Casimir bounds for Ni₅ as a triangular bipyramid

All 5 sites are Ni²⁺ (s = 1). H = Σ J Sᵢ·Sⱼ over 9 bonds (model values, cm⁻¹):
J = 10 on 1–4, 1–5, 2–4, 2–5, 3–4, 3–5
J = 8 on 1–2, 1–3, 2–3
Bound E₀, the lowest of its 243 energies, by splitting H into solvable pieces.

Bounds are rounded outwards (lower ones down, upper ones up). Gaps come from the printed bounds.

If H is a sum of pieces, E₀ is at least the sum of their lowest eigenvalues. S(A) sums the spins on the sites A, so S(A)² = Σ s(s+1) + 2Σ Sᵢ·Sⱼ. Two such spins of sizes a and b, coupled to c (written a ⊗ b → c), have S(A)·S(B) = [c(c+1) − a(a+1) − b(b+1)]/2. Images are under the 12 symmetries generated by (2 3), (4 5) and (1 2).

Minimizing each bond, E₀ ≥ −3×8×1×(1 + 1) − 6×10×1×(1 + 1) = −168. That would need S₁·S(2,3,4,5) = −4×2 = −8, below its minimum −5.

A star is a site with some of its neighbours. A linear program shares the couplings among stars:
  4 S₁·S(2,3,4,5) ≥ −4×1×(4 + 1) = −20; likewise S₂·S(1,3,4,5) and S₃·S(1,2,4,5)
  6 S₄·S(1,2,3) ≥ −6×1×(3 + 1) = −24; likewise S₅·S(1,2,3)
Pairs in several pieces get their full J: 2×4 = 8 on 1–2; 6 + 4 = 10 on 1–4 (and pairs equivalent by symmetry). So E₀ ≥ −3×20 − 2×24 = −108. No weights do better: ⟨Sᵢ·Sⱼ⟩ = −7/6 on 1–2, 1–3, 2–3; −4/3 on 1–4, 1–5, 2–4, 2–5, 3–4, 3–5 obeys all such inequalities at this energy. But it makes S(1,2,3,4)² = 8 + 2×(−3×7/6 − 3×4/3) = −7, below its minimum 0.

Adding triangles and tetrahedra:
  2 S(1,2,3,4)² ≥ 0; likewise S(1,2,3,5)²
  6 S₄·S(1,2,3) ≥ −6×1×(3 + 1) = −24; likewise S₅·S(1,2,3)
Pairs in several pieces get their full J: 2×4 = 8 on 1–2; 6 + 4 = 10 on 1–4 (and pairs equivalent by symmetry). Subtract the squares' s(s+1) terms, 16×2 = 32. So E₀ ≥ −2×24 − 32 = −80. Bicliques such as S(1,2)·S(3,4,5) gain nothing.

S(A)², S(B)² and S(A)·S(B) commute, so mixed pieces are solvable too, bonded or not:
  10 S₄·S(1,2,3) + 2 S(1,2,3)² is least at 1 ⊗ 2 → 1: 10×(−3) + 2×6 = −18 [2 images]
Pairs in several pieces get their full J: 2×4 = 8 on 1–2 (and pairs equivalent by symmetry). Subtract the squares' s(s+1) terms, 12×2 = 24. So E₀ ≥ −2×18 − 24 = −60.

Any state's mean energy bounds E₀ from above. A collinear state with 4, 5 down frustrates 1–2, 1–3, 2–3 and gives −6×10 + 3×8 = −36. In a coupled state Sᵢ acts as gᵢS(A) (projection theorem), with g = 1 at first. Joining A to B adds the energy K times the product S(A)·S(B), where K = Σ J gᵢgⱼ over the bonds between them:
  Align S(1,3) to 2: g = 1/2, inner bonds 8×1 = 8.
  Align S(4,5) to 2: g = 1/2.
  S(1,3) with S₂, 2 ⊗ 1 → 2: product (6 − 6 − 2)/2 = −1, K = 2×8×(1/2) = 8, energy −8; g scales by (6 − 1)/6 = 5/6 and 1/6.
  S(1,2,3) with S(4,5), 2 ⊗ 2 → 0: product (0 − 6 − 6)/2 = −6, K = 4×10×(5/12)×(1/2) + 2×10×(1/6)×(1/2) = 10, energy −60.
So E₀ ≤ 8 − 8 − 60 = −60, with S = 0.

method | certified E₀ | relative gap to −60.000
9 bonds | ≥ −168.000 | 180%
+ 41 stars | ≥ −108.000 | 80%
+ 9 triangles and tetrahedra | ≥ −80.000 | 33%
+ 13 bicliques | ≥ −80.000 | 33%
2 pieces as above | ≥ −60.000 | 0
SDP, ⟨O†O⟩ ≥ 0 for O linear in the spins (3 moments, <0.1 s) | ≥ −74.001 | 23%
SDP, O quadratic (14 moments, <0.1 s) | ≥ −60.0001 | <0.001%
collinear | ≤ −36.000 | 40%
coupled | ≤ −60.000 | 0

The bounds meet: E₀ = −60 cm⁻¹ exactly, and the coupled state minimizes every piece of the last split at once.